A strict-correlation bound on the ground state of four electrons hopping on 10 sites of a face-centred cubic lattice

A finite lattice model has four spin-polarized electrons, at most one per site. With coordinates in units of 1/√2, the sites are A (1,0,0), B (0,1,0), C (2,1,0), D (0,0,1), E (2,0,1), F (1,1,1), G (0,2,1), H (1,0,2), J (0,1,2), K (2,1,2). The softened Coulomb pair energy 240/(r + 2) is rounded to w = 80, 70, 64, 60 at squared distances r² = 1, 2, 3, 4. With n_i counting the particles on site i, the Hamiltonian is Ĥ = T + W, where W is the total repulsion and T hops with amplitude −t = −20 along the bonds AB, AC, AD, AE, AF, BD, BF, BG, CE, CF, DF, DH, DJ, EF, EH, EK, FG, FH, FJ, FK, GJ, HJ, HK. E₀ is its lowest eigenvalue.

Bounds are rounded outwards (lower ones down, upper ones up). Gaps come from the printed numbers.

The pair energies are
   B  C  D  E  F  G  H  J  K
A 80 80 80 80 80 64 70 64 64
B    70 80 64 80 80 64 70 60
C       64 80 80 64 64 60 70
D          70 80 70 80 80 64
E             80 60 80 64 80
F                80 80 80 80
G                   64 80 64
H                      80 80
J                         70

Upper bounds. Without hopping, the best configuration (list of occupied sites) is CDGK, with repulsion 64 + 64 + 70 + 70 + 64 + 64 = 396, so E₀ ≤ 396. A trial vector from diagonalizing 210 states gives E₀ ≤ 253.50, with ⟨n⟩ = A 0.39, B 0.26, C 0.44, D 0.51, E 0.34, F 0.19, G 0.77, H 0.39, J 0.26, K 0.44 (rounding makes them total 3.99). Gaps are relative to the 142.50 that hopping gains.

Lower bounds. For any potential u, Ĥ = (T + Σ u_i n_i) + (W − Σ u_i n_i). The first part describes free fermions, and is at least the sum of its lowest filled levels, which are rounded down here. The second is classical, and is at least its minimum over the 210 configurations.
1. Take u = 0. The filled levels sum to −100.87 − 34.87 − 28.29 − 7.76 = −171.79. The classical minimum is 396, at CDGK. So E₀ ≥ 224.21 (gap 21%).
2. Take the mean field of the trial occupations, Σ_{j≠i} w_ij ⟨n_j⟩, rounded and shifted: u = (42, 52, 26, 34, 44, 85, 0, 42, 52, 26). The filled levels sum to −54.47 − 9.93 + 9.06 + 15.31 = −40.03. The classical minimum is 438 − 233 = 205, at BEFJ. So E₀ ≥ 164.97 (gap 62%).
3. Maximize over u, which is Kohn–Sham theory with the strictly correlated functional, and round: u = (10, 6, 0, 10, 10, 30, 0, 10, 6, 0). The filled levels sum to −88.61 − 30.20 − 22.21 − 2.45 = −143.47. The classical minimum is 408 − 22 = 386, at ABJK (tied with 11 others). So E₀ ≥ 242.53 (gap 7.7%).

Before u is rounded, mixtures of the free ground states and of the classical minima share one density, A 0.39, B 0.31, C 0.41, D 0.51, E 0.33, F 0.21, G 0.73, H 0.39, J 0.31, K 0.41 (uncertified). The determinant of the filled levels is itself a trial state, with energy at most 254.8. The gap of 10.97 has two sources: the trial vector lies 1.11 above step 3's sum of levels and 9.86 above its classical minimum. Eight of the vector's likeliest configurations are
configuration | repulsion W | Σu | W − Σu above its minimum | probability
CDGK | 64 + 64 + 70 + 70 + 64 + 64 = 396 | 10 | 0 | 0.067
ADGK | 80 + 64 + 64 + 70 + 64 + 64 = 406 | 20 | 0 | 0.046
CDGH | 64 + 64 + 64 + 70 + 80 + 64 = 406 | 20 | 0 | 0.046
AEGH | 80 + 64 + 70 + 60 + 80 + 64 = 418 | 30 | 2 | 0.028
AGJK | 64 + 64 + 64 + 80 + 64 + 70 = 406 | 16 | 4 | 0.025
BCGH | 70 + 80 + 64 + 64 + 64 + 64 = 406 | 16 | 4 | 0.025
CDEG | 64 + 80 + 64 + 70 + 70 + 60 = 408 | 20 | 2 | 0.025
DEGK | 70 + 70 + 64 + 60 + 80 + 64 = 408 | 20 | 2 | 0.025

Changing the hopping, with u optimized anew and each gap relative to that hopping's gain:
t | E₀ ≥, with u = 0 | E₀ ≥, best u | E₀ ≤ | gap
2 | 378.8 | 387.86 | 391.55 | 83%
5 | 353.0 | 366.48 | 373.53 | 31%
15 | 267.1 | 284.83 | 295.09 | 10%
20 | 224.2 | 242.53 | 253.50 | 7.7%
50 | −33.5 | −13.77 | −1.37 | 3.1%
200 | −1321.7 | −1300.97 | −1288.01 | 0.77%